The lowest [3,1]G level of four electrons on a many-valley donor of charge 18, by projecting the repulsion

In an isotropic effective-mass model, four electrons with spin and valley labels are bound to a fixed charge Z = 18. In the continuum and in effective hartree, H = Σᵢ(pᵢ²/2 − 18/rᵢ) + Σᵢ<ⱼ 1/rᵢⱼ. The sector [3,1]G has an orbital function of Young symmetry [3,1] (three electrons can share an orbital, but not four), L = 4 and even parity, with multiplets at E₁ ≤ E₂ ≤ …. Enclose E₁.

Bounds and ranges are rounded outwards (lower ends down, upper ends up), with the blocks' levels rounded down. The shares kept and each step's gap come from the printed numbers.

Without repulsion the orbitals lie at −162/n², and [3,1]G begins with 1s³5g at −492.48; 1s³6g at −490.5. So E₁ ≥ −492.48. As Z → ∞ the lowest level becomes 1s³5g. The hydrogenic Slater integrals of 1s³5g, in units of Z, are F⁰ = 5/8 for 1s²; F⁰ = 0.04000, G⁴ = 325/3265173504 for 1s5g.

For a projector P on pair functions, Cauchy–Schwarz gives 1/r₁₂ ≥ P(P r₁₂ P)⁻¹P (Bazley). With a single function this replaces ⟨1/r₁₂⟩ by 1/⟨r₁₂⟩. At Z = 18 the six pairs of 1s³5g [3,1]G are:
pair | number | ⟨1/r₁₂⟩ | ⟨r₁₂⟩ | share kept
1s² [2]S | 3 | F⁰ = 11.25 | 0.1215 | 73%
1s5g [1,1]G | 2 | F⁰ − G⁴/9 = 0.7200 | 1.530 | 91%
1s5g [2]G | 1 | F⁰ + G⁴/9 = 0.7200 | 1.530 | 91%
Summed over pairs, that keeps 26.7 of a repulsion of 35.9.

Let P cover all pairs from 1s, 5g, so that an electron outside this set feels no repulsion. Lower all omitted orbitals of each l to the first of them, written for instance ≥6g (Fox). This comparison Hamiltonian splits into blocks. The inner block, with all four in the set, has 13 states, starting at −465.834. The others have infinitely degenerate levels. Here are the lowest few, one for each symmetry of the core, which is named by its largest component:
1s³ [3]S + ≥6g: −461.315 − 162/36 ≥ −465.815
1s² [2]S + ≥2p, ≥4f: −315.772 − 162/4 − 162/16 ≥ −366.397
No such block undercuts −465.834, so E₁ ≥ −465.834.

Next we add hydrogenic shells or compact orbitals r^(l+j) exp(−36r), j = 0, 1, …, whose one-electron levels are also replaced by lower bounds. Compact (1,1) means one s and one p in all. At each step E₁ lies above the lesser of the two block columns, and below full CI in the same orbitals, all verified in interval arithmetic. Gaps are relative to 34.938, the best CI energy's rise above −492.48, and times leave out the integrals and the other moves.
step | added | states | inner block's lowest level | lowest other block | CI | gap | seconds | other moves tried, and their gaps
1 | 1s, 5g | 13 | −465.834 | [3]S + ≥6g at −465.815 | −456.570 | 27% | 0.7 | –
2 | compact (1,1) | 43 | −460.151 | [3]S + ≥6g at −460.132 | −456.882 | 9.4% | 0.1 | 6g: 26%
3 | compact (2,2,1) | 363 | −458.762 | [3]S + ≥6g at −458.743 | −457.232 | 4.4% | 0.5 | 6g: 8.9%
4 | compact (3,3,2,1) | 2947 | −458.358 | [3]S + ≥6g at −458.339 | −457.340 | 2.9% | 2.1 | 6g: 3.9%
5 | compact (5,4,3,2) | 12842 | −458.178 | [3]S + ≥6g at −458.159 | −457.369 | 2.3% | 4.5 | 6g: 2.4%
6 | 6g | 20399 | −458.177 | [3]S + ≥7g at −456.966 | −457.535 | 1.8% | 6.2 | –
7 | 7g | 30908 | −458.173 | [3]S + ≥8g at −456.191 | −457.542 | 1.8% | 11 | –
Thus −458.173 ≤ E₁ ≤ −457.542, from step 7.

These diagnostics are uncertified, and use unrounded values. The last CI state's repulsion of 34.0 comes mainly from the pair symmetries below. The fourth column is the share that the projection misses in each step's own CI state. The last is how far the lowest inner level, whichever state that then is, falls if this symmetry's repulsion is dropped.
symmetry | pairs | repulsion | missed at steps 1–7 | fall
[2]S | 3.00 | 32.1 | 27%, 6.7%, 3.3%, 2.4%, 1.9%, 1.9%, 1.9% | 32.3
[1,1]G | 2.00 | 1.20 | 9.2%, 9.2%, 9.2%, 9.2%, 9.2%, 1.5%, 1.0% | 1.28
[2]G | 1.00 | 0.599 | 9.2%, 9.2%, 9.2%, 9.2%, 9.2%, 1.5%, 1.0% | 0.624
In all 0.62 is missed, 97% of it in [2]S pairs, against a last gap of 0.631. Traces aside, the CI state (in brackets, the inner block's) has 3.000 (3.000) s and 1.000 (1.000) g electrons, and in unscreened orbitals it includes 90.3% (92.2%) 1s³5g and 8.9% (7.3%) 1s³6g.

The [3,1]G continuum starts at the lowest [3]S level of three electrons, which a separate calculation puts in [−453.06, −453.05]. So E₁ is bound by 4.48 to 5.13. With the inner block's next level in place of its lowest, the lower bound on E₂ first clears −457.542 at step 6, with −456.966, and reaches −456.801 at step 7, which proves E₂ − E₁ ≥ 0.741.

Beyond first order, Δ = E₁ + (38/25)Z² − 1.99500Z lies in [−1.603, −0.972]. Projection and CI at other charges give:
Z = 6 (1s, 5g–7g + 14 compact): E₁ in [−43.989, −43.724], Δ in [−1.239, −0.974]
Z = 10 (1s, 5g–7g + 14 compact): E₁ in [−133.338, −133.027], Δ in [−1.288, −0.977]